An exciton in a polarizable monolayer

The Rytova–Keldysh attraction with screening length r₀ = 5 is v = ∫₀^∞ e^(−t) dt/√(r² + 25t²). In excitonic units the relative motion in the continuum plane has H = −½∇² + V, with V = −v. Enclose E, the third level with angular momentum m = 0.

Bounds are rounded outwards (lower ones down, upper ones up), and coefficients so as to lower each tangent and raise the parabola. Gaps and percentages come from the printed numbers.

Near 0, v ≈ 0.2 ln(5.615/r) + 0.04r, and far out v ≈ 1/r − 25/r³. Since V ≥ −1/r, the Coulomb level with two nodes, n = 5/2, gives E ≥ −1²/(2·2.5²) = −2/25. V is convex in 1/r, so it lies above its tangent at r = 9, −0.0175 − 0.7082/r. Hence E ≥ −0.0175 − 0.7082²/(2·2.5²) ≥ −0.0577. V is concave in r², so it lies below the parabola −0.05314 + 0.00002351r² that touches at r = 27. Its frequency is ω = √0.00004702, so E ≤ −0.05314 + 5ω ≤ −0.01885.

Some values, each from the unrounded v:
r | r·v | V | tangent | parabola
0.5 | 0.251 | −0.502 | −1.43 | −0.0531
2 | 0.538 | −0.269 | −0.372 | −0.0530
4 | 0.705 | −0.176 | −0.195 | −0.0528
9 | 0.865 | −0.0961 | −0.0962 | −0.0512
10 | 0.881 | −0.0881 | −0.0883 | −0.0508
20 | 0.955 | −0.0477 | −0.0529 | −0.0437
30 | 0.977 | −0.0326 | −0.0411 | −0.0320
40 | 0.986 | −0.0247 | −0.0352 | −0.0155
90 | 0.997 | −0.0111 | −0.0254 | 0.137

Temple's E ≥ ⟨H⟩ − variance/(ρ − ⟨H⟩) needs a floor ρ under all but three levels of m = 0. The tangent at r = 15, with n = 7/2, gives −0.00661 − 0.8315²/(2·3.5²) ≥ −0.03484. Counting nodes in a staircase below V gives ρ = −0.0251.

Lehmann's and Ritz's bounds from (1 + αr)exp(−αr), with a geometric sequence of α chosen afresh in each row. The moments (uncertified) are Ritz's, and the variance is that of the mixture with the highest Temple bound. Gaps are relative to the binding at the best upper bound.
functions | first α | ratio | ⟨r⟩ | ⟨v⟩ | variance | lower | upper | gap/binding | seconds, given the α
3 | 0.2 | 1.3 | 19.3 | 0.0624 | 2.0e-5 | −0.0412 | −0.0397 | 0.037 | 0.07
4 | 0.2 | 1.2 | 18.3 | 0.0674 | 2.1e-5 | −0.0412 | −0.0399 | 0.032 | 0.05
5 | 0.2 | 1.5 | 17.8 | 0.0682 | 9.5e-6 | −0.04060 | −0.03997 | 0.016 | 0.05
7 | 0.2 | 1.5 | 18.0 | 0.0673 | 2.7e-6 | −0.04018 | −0.03999 | 0.0047 | 0.07
10 | 0.08 | 1.5 | 18.0 | 0.0672 | 3.1e-6 | −0.040079 | −0.040010 | 0.0017 | 0.08
14 | 0.2 | 1.3 | 18.0 | 0.0674 | 4.3e-7 | −0.040026 | −0.040014 | 3.0e-4 | 0.1
19 | 0.1 | 1.3 | 17.9 | 0.0673 | 4.5e-8 | −0.0400182 | −0.0400153 | 7.2e-5 | 0.2

So −0.0400182 ≤ E ≤ −0.0400153. Half of the variance comes from r < 0.16 with three functions, and from r < 0.0067 with 19. Relative to the binding energy, the earlier lower bounds fall short of the best upper one by 99.9% (Coulomb) and 44% (tangent). With reduced mass 0.2 and mean permittivity 2, the units are 0.529 nm and 1360 meV, and the binding is about 54.4 meV.

Some low levels:
m, level | tangent | parabola | lower | upper
0, 1 | −0.2626 | −0.1576 | −0.211895 | −0.211894
1, 1 | −0.1071 | −0.0768 | −0.097623 | −0.097622
0, 2 | −0.1071 | −0.0441 | −0.076350 | −0.076339
2, 1 | −0.0577 | −0.0441 | −0.054712 | −0.054711
1, 2 | −0.0577 | −0.0278 | −0.047990 | −0.047985
0, 3 | −0.0577 | −0.01885 | −0.040019 | −0.040015
So 2p lies at least 0.0212 below 2s, with which 1/r makes it degenerate. The first two s levels' upper bounds give binding energies in the ratio 2.8, against 9 for 1/r.